Closed-walk bounds for the Γ-matrix Kitaev model on a four-coordinated hexagonal net, K = (3, 2)

Spins 3/2, each with five anticommuting Hermitian matrices Γ that square to 1, sit on an infinite four-coordinated hexagonal net. Its 3D cell has six sites (A1 to A6), and A3(−1,0,−1) is A3 shifted by (−1,0,−1) cells. Each cell's twelve bonds form two symmetry classes:
class 1, K₁ = 3: A1–A2, A1–A5, A2–A3(−1,0,−1), A3–A4, A4–A6, A5–A6(−1,0,0) (making chains)
class 2, K₂ = 2: A1–A3, A1–A6(0,1,−1), A2–A4(0,1,0), A2–A5(0,1,−1), A3–A6(0,1,1), A4–A5(0,0,1) (making chains)
A site uses a different Γ for each of its bonds in H = Σ K ΓᵢΓⱼ. Bound the ground-state energy per site, e, without assuming a flux sector.

Bounds are rounded outwards (lower ones down, upper ones up). Gaps come from the printed bounds.

Kitaev's mapping turns H into free Majorana fermions with conserved bond signs uᵢⱼ = −uⱼᵢ = ±1. For the best signs, e = −⟨|ε|⟩/2, averaged over the eigenvalues ε of Mᵢⱼ = iKuᵢⱼ. Row sums show |ε| ≤ 10. The moments μₙ = ⟨εⁿ⟩ count closed walks, and odd loops cancel against their reverses. Let w₁, w₂ be the mean product of iu around these loops, from −1 (π flux) to 1:
w₁: A1–A2–A4(0,1,0)–A6(0,1,0)–A1(0,0,1)–A5(0,0,1)–A4–A3, six octagons a cell
w₂: A1–A3–A4–A2(0,−1,0)–A5(0,0,−1)–A4(0,0,−2)–A3(0,0,−2)–A6(0,1,−1), six octagons a cell
With ΣK² = 26 at A1,
  μ₂ = 26
  μ₄ = 1158
  μ₆ = 60788
  μ₈ = 3467782 + 20736w₁ + 9216w₂
  μ₁₀ = 208179036 + 4043520w₁ + 1912320w₂ + 1509840v
where −1 ≤ v ≤ 1 averages the 48 further loops a cell that 10 steps can trace.

Cauchy–Schwarz gives e ≥ −√μ₂/2 ≥ −2.5496. An even polynomial that touches t = |ε| from above at 3 and 7 uses more:
  53361 + 9223t² − 137t⁴ + t⁶ − 42000t = (t − 3)²(t − 7)²(121 + 20t + t²) ≥ 0.
Averaging gives 42000⟨|ε|⟩ ≤ 195301 for any flux. So e ≥ −195301/84000 > −2.3251.

For a trial sector, take u = 1 along each bond as listed, but −1 on A2–A5(0,1,−1), A2(0,1,0)–A3(−1,1,−1), A4(0,1,0)–A6(0,1,0) and A2(0,1,0)–A5(0,2,−1), repeated by (1,2,0), (1,0,0) and (0,0,1). Then w₁ = −1/3 and w₂ = −1, and this sector has μ₄ = 1158 and μ₆ = 60788. Hölder's inequality gives e ≤ −√(μ₂³/μ₄)/2 ≤ −1.9479, and polynomials under |ε| of degree 8, 12 and 32 give −2.1326, −2.1927 and −2.2449. An uncertified band sum is −2.2530.

Any even polynomial above |ε| on [0, 10] bounds e from below once every loop is given its worst flux. A linear program picks one of each degree, and Sturm's theorem checks it. The last two columns describe the uncertified optimum, and like the gap they use the loop relations.
degree | loop types | e ≥ | with loop relations | relative gap to −2.2449 | touches at t | w₁, w₂
2 | 0 | −2.5496 | −2.5496 | 14% | 5.1 | –
4 | 0 | −2.4332 | −2.4332 | 8.4% | 4.4, 10.0 | –
6 | 0 | −2.3210 | −2.3210 | 3.4% | 3.0, 7.4 | –
8 | 2 | −2.3068 | −2.3068 | 2.8% | 2.8, 7.1, 10.0 | −1, −1
10 | 9 | −2.2888 | −2.2838 | 1.7% | 2.3, 5.8, 8.0 | −1, 0
12 | 36 | −2.2881 | −2.2798 | 1.6% | 2.2, 5.5, 7.8, 10.0 | −1, 0
14 | 177 | −2.2881 | −2.2727 | 1.2% | 1.9, 4.9, 7.0, 8.2 | −0.62, −0.19
The 3542 loop relations at degree 14 are among the linear inequalities that follow when two loops' signs fix that of a third.

The best lower bound is the table's entry for degree 14 with loop relations, from a separate polynomial that isn't printed. So −2.2727 ≤ e ≤ −2.2449. The 0.0278 between the bounds is too wide for this energy argument to fix the sign of w₁ or w₂.